Temple and Schur bounds for Fe₄ as a sulfide-bridged cubane

Sites 1, 2, 3 are Fe³⁺ (s = 5/2); site 4 is Fe²⁺ (s = 2). H = Σ J Sᵢ·Sⱼ over 6 bonds (model values, cm⁻¹):
J = 250 on 1–2, 2–3
J = 220 on 1–3
J = 150 on 1–4, 3–4
J = 130 on 2–4
Bound E(S), the lowest energy of total spin S, and find the ground state's spin.

Bounds are rounded outwards (lower ones down, upper ones up), and the terms of Schur's sum are rounded up. Errors and differences come from the printed numbers.

With S(…) summing spins, H is H₀ = 220 S₁·S₃ + 250 S(1,3)·S₂ + 150 S(1,2,3)·S₄ plus V = −20 S₂·S₄. If S(1,3) and S(1,2,3) have spins a and b, H₀ has Kambe's levels ε = −15 a(a+1) + 50 b(b+1) + 75 S(S+1) − 3468.75. Also −20 S₂·S₄ ≥ −20×(5/2)×2 = −100.

By Weyl, a sector's nth level is at least its nth ε − 100; ρ is this bound for n = 2. Its first Kambe state has ⟨H⟩ = η ≥ E, where each bond of V adds J × projection factors × the dot product of the groups it joins. V's squared elements w to other states follow from 6j symbols, and only nonzero ones are listed. Temple gives E ≥ η − Σw/(ρ − η) if η < ρ. The Schur complement gives E ≥ L if L < ρ and Σ w/(ε − 100 − L) ≤ η − L.

S = 1/2, 10 multiplets: (a, b) = (4, 3/2) at ε = −3525, (5, 5/2) at −3425, (3, 3/2) at −3405, (2, 3/2) at −3315, …
  η = −3525 − 20×(−1)×(−9/2) = −3615, and ρ = −3525.
  To (4, 5/2) at −3275: w = 20²×2 = 800
  Temple: E ≥ −3615 − 800/90 ≥ −3623.89.
  Schur: L = −3618.29 works, as 800/243.29 ≤ 3.289 ≤ 3.29.

S = 3/2, 17 multiplets: (a, b) = (3, 1/2) at ε = −3330, (4, 3/2) at −3300, (2, 1/2) at −3240, (5, 5/2) at −3200, …
  η = −3330 − 20×(−5/3)×(−3/2) = −3380, and ρ = −3400.
  To (3, 3/2) at −3180: w = 20²×10 = 4000
  Temple fails, as η ≥ ρ.
  Schur: L = −3410.63 works, as 4000/130.63 ≤ 30.621 ≤ 30.63.

Diagonalization certifies −3617.48077 ≤ E(1/2) ≤ −3617.48076. Errors from that upper end, relative to η − E ≈ −3615 + 3617.48076 = 2.48076, with Schur and Ritz keeping the lowest Kambe states exactly:
  Weyl: ≥ −3625 (303%)
  Temple: ≥ −3623.89 (258%)
  1 to 3 states: ≥ −3618.29 (33%), ≤ −3615 (100%)
  5 states: ≥ −3617.48077 (<0.01%), ≤ −3617.48076 (<0.01%)
Second-order perturbation theory, −3615 − 800/250 ≈ −3618.20, is too low by 29% of η − E.

For other spins Weyl gives E(5/2) ≥ −3055 from (3, 1/2), E(7/2) ≥ −2500 from (4, 3/2), E(9/2) ≥ −1725 from (5, 5/2), and no less for the rest. So S = 1/2 is lowest, by between −3410.63 + 3617.48076 = 206.85076 and −3380 + 3617.48077 = 237.48077 cm⁻¹.